23 + 12 + 4 unequal charges on the sphere S² with the Coulomb repulsion 1/r

39 classical particles lie on the unit sphere in ℝ³: 23 of kind A with charge q = 1, 12 of kind B with charge q = 2 and 4 of kind C with charge q = 3. A pair at chord distance r has the energy qq′ times 1/r. Enclose the lowest total energy E₀.

Bounds are rounded outwards (lower ones down, upper ones up). Unless stated otherwise, gaps come from the printed bounds, and shares of the gap are rounded so that they add up.

With t = x·y = 1 − r²/2, two unit charges have f(t) = 1/(2 − 2t)^(1/2). The zonal polynomials of S² are P₁ = t, P₂ = (3t² − 1)/2, P₃ = (5t³ − 3t)/2, P₄ = (35t⁴ − 30t² + 3)/8, … By the addition theorem, Σ_ij z_i z_j P_k(t_ij) ≥ 0 for any weights z.

First take z = q. Then any h = Σ c_k P_k ≤ f with c₁, c₂, … ≥ 0 gives E₀ ≥ [3481c₀ − 107h(1)]/2, as Σq = 59 and Σq² = 107. That is the Delsarte–Yudin problem for M = 3481/107 ≈ 32.533 equal particles. If their low multipoles vanished, a particle's partners would have Σ t^j = M⟨t^j⟩ − 1, with the uniform average ⟨t^j⟩, that is −1, 9.8442, −1, 5.5065, −1, 3.6475, … The best h of degree m touches f at the nodes t of their Gauss or Radau rule, with weights w, and proves 53.5 Σ w f. The table skips some m, and uses the unrounded t and w.
m | t (w) | f(t) | lower bound
1 | −0.032 (31.53) | 0.6962 | 1174
2 | −1 (7.86), 0.290 (23.67) | 0.5000, 0.8390 | 1272
3 | −0.593 (15.67), 0.523 (15.86) | 0.5603, 1.024 | 1338.3
4 | −1 (3.47), −0.318 (16.02), 0.628 (12.05) | 0.5000, 0.6158, 1.159 | 1367.8
5 | −0.785 (8.61), −0.046 (13.83), 0.704 (9.09) | 0.5292, 0.6913, 1.299 | 1387.4
9 | −0.935 (2.72), −0.657 (6.25), −0.194 (8.51), 0.339 (8.37), 0.783 (5.68) | 0.5083, 0.5493, 0.6472, 0.8699, 1.519 | 1403.74

A single h touches f at the same t for all pairs, whatever their charges. Instead give pairs of the kinds a and b their own h_ab = c_ab + Σ G_k[a, b] P_k ≤ f. If the matrices G_k are positive semidefinite, each multipole term T_k = ½ Σ_ij q_i q_j G_k[a_i, a_j] P_k(t_ij) is nonnegative, and E is a constant plus Σ_pairs qq′(f − h_ab) + Σ T_k. A certificate of degree 3, checked in interval arithmetic, is
h_AA = 0.8253 + 0.563 P₁ + 0.315 P₂ + 0.163 P₃
h_AB = 0.8245 + 0.549 P₁ + 0.3 P₂ + 0.144 P₃
h_AC = 0.823 + 0.537 P₁ + 0.285 P₂ + 0.128 P₃
h_BB = 0.8233 + 0.537 P₁ + 0.286 P₂ + 0.129 P₃
h_BC = 0.8214 + 0.524 P₁ + 0.272 P₂ + 0.114 P₃
h_CC = 0.8186 + 0.513 P₁ + 0.259 P₂ + 0.101 P₃
The G_k pass an exact positivity test, with determinants 6.7×10⁻⁷, 0, 3.0×10⁻⁹. The constant is qq′c_ab for each pair, less ½q² Σ_k G_k[a, a] for each particle:
E₀ ≥ 253 × 0.8253 + 552 × 0.8245 + 276 × 0.823 + 264 × 0.8233 + 288 × 0.8214 + 54 × 0.8186 − 11.5 × 1.041 − 24 × 0.952 − 18 × 0.873 = 1338.6582.

Semidefinite programs give the best certificates. The middle columns are the dual optimum's nearest shell with at least 0.05 partners, as t (partners), and are uncertified.
degree | A around A | A around B | A around C | B around B | B around C | C around C | lower bound | seconds
1 | −0.003 (22) | −0.021 (23) | −0.039 (23) | −0.039 (11) | −0.057 (12) | −0.075 (3) | 1174 | 0.06
2 | 0.328 (17.18) | 0.304 (16.9) | 0.28 (16.64) | 0.28 (8.68) | 0.255 (8.56) | 0.229 (2.81) | 1273 | 0.1
3 | 0.569 (11.99) | 0.54 (11.57) | 0.51 (9.49) | 0.51 (5.09) | 0.479 (7.06) | 0.446 (1.63) | 1339.0 | 0.1
7 | 0.837 (5.4) | 0.794 (3.33) | 0.744 (3.79) | 0.747 (2.91) | 0.692 (3.21) | 0.632 (1.11) | 1405.20 | 0.3
11 | 0.874 (2.03) | 0.82 (4) | 0.78 (6.33) | 0.752 (2.32) | 0.698 (1.34) | 0.261 (2.4) | 1409.783 | 0.7
18 | 0.871 (1.77) | 0.824 (3.9) | 0.782 (7.16) | 0.764 (2.35) | 0.712 (0.29) | 0.323 (2.27) | 1410.082 | 1.2
24 | 0.871 (1.75) | 0.824 (3.94) | 0.782 (7.16) | 0.764 (2.31) | 0.712 (0.29) | 0.328 (2.19) | 1410.086 | 2.5

The best of 800 numerical descents (point group C1) has its nearest pairs in these ranges (up to four in a row).
pairs | t (partners) | energy of all such pairs
A around A | 0.9 to 0.76 (2.61), 0.68 to −0.99 (19.39) | 220.422
A around B | 0.85 to 0.79 (3.58), 0.7 (0.08), 0.63 to −1 (19.33) | 474.405
A around C | 0.81 to 0.76 (4.5), 0.59 (0.25), 0.49 to 0.17 (5.25), 0.03 (0.25) | 232.529
B around B | 0.78 to 0.75 (1.67), 0.51 to 0.33 (2.17), 0.19 to 0.11 (0.67), 0.05 to 0.02 (0.5) | 211.224
B around C | 0.73 to 0.7 (2.5), 0.41 to 0.32 (2.5), 0.21 (0.25), 0.12 to 0.11 (0.5) | 235.766
C around C | 0.29 to 0.28 (1), −0.004 (0.5), −0.45 (0.5), −0.68 (0.5) | 36.198
So 1410.086 ≤ E₀ ≤ 1410.544. Relative to the correlation energy (the 276.5 saved over random positions), the gap is 2.5% with a single h of degree 9, and with matrices 86% at degree 1, 50% at 2, 26% at 3, 1.9% at 7, 0.28% at 11, 0.17% at 18 and 0.17% at 24.

From unrounded values, the last gap comes from f − h on AA pairs (16%), f − h on AB pairs (15%), T₂ (7%), T₁ (5%) and other terms, each no larger (57% in all). In the degree-24 certificate, the top eigenvectors of G₁, G₂, …, times the charges, weight a C 2.74, 2.5, 2.21, 1.88, 1.5, 1.09, 0.64, 0.15 times as much as an A, against the charge ratio 3.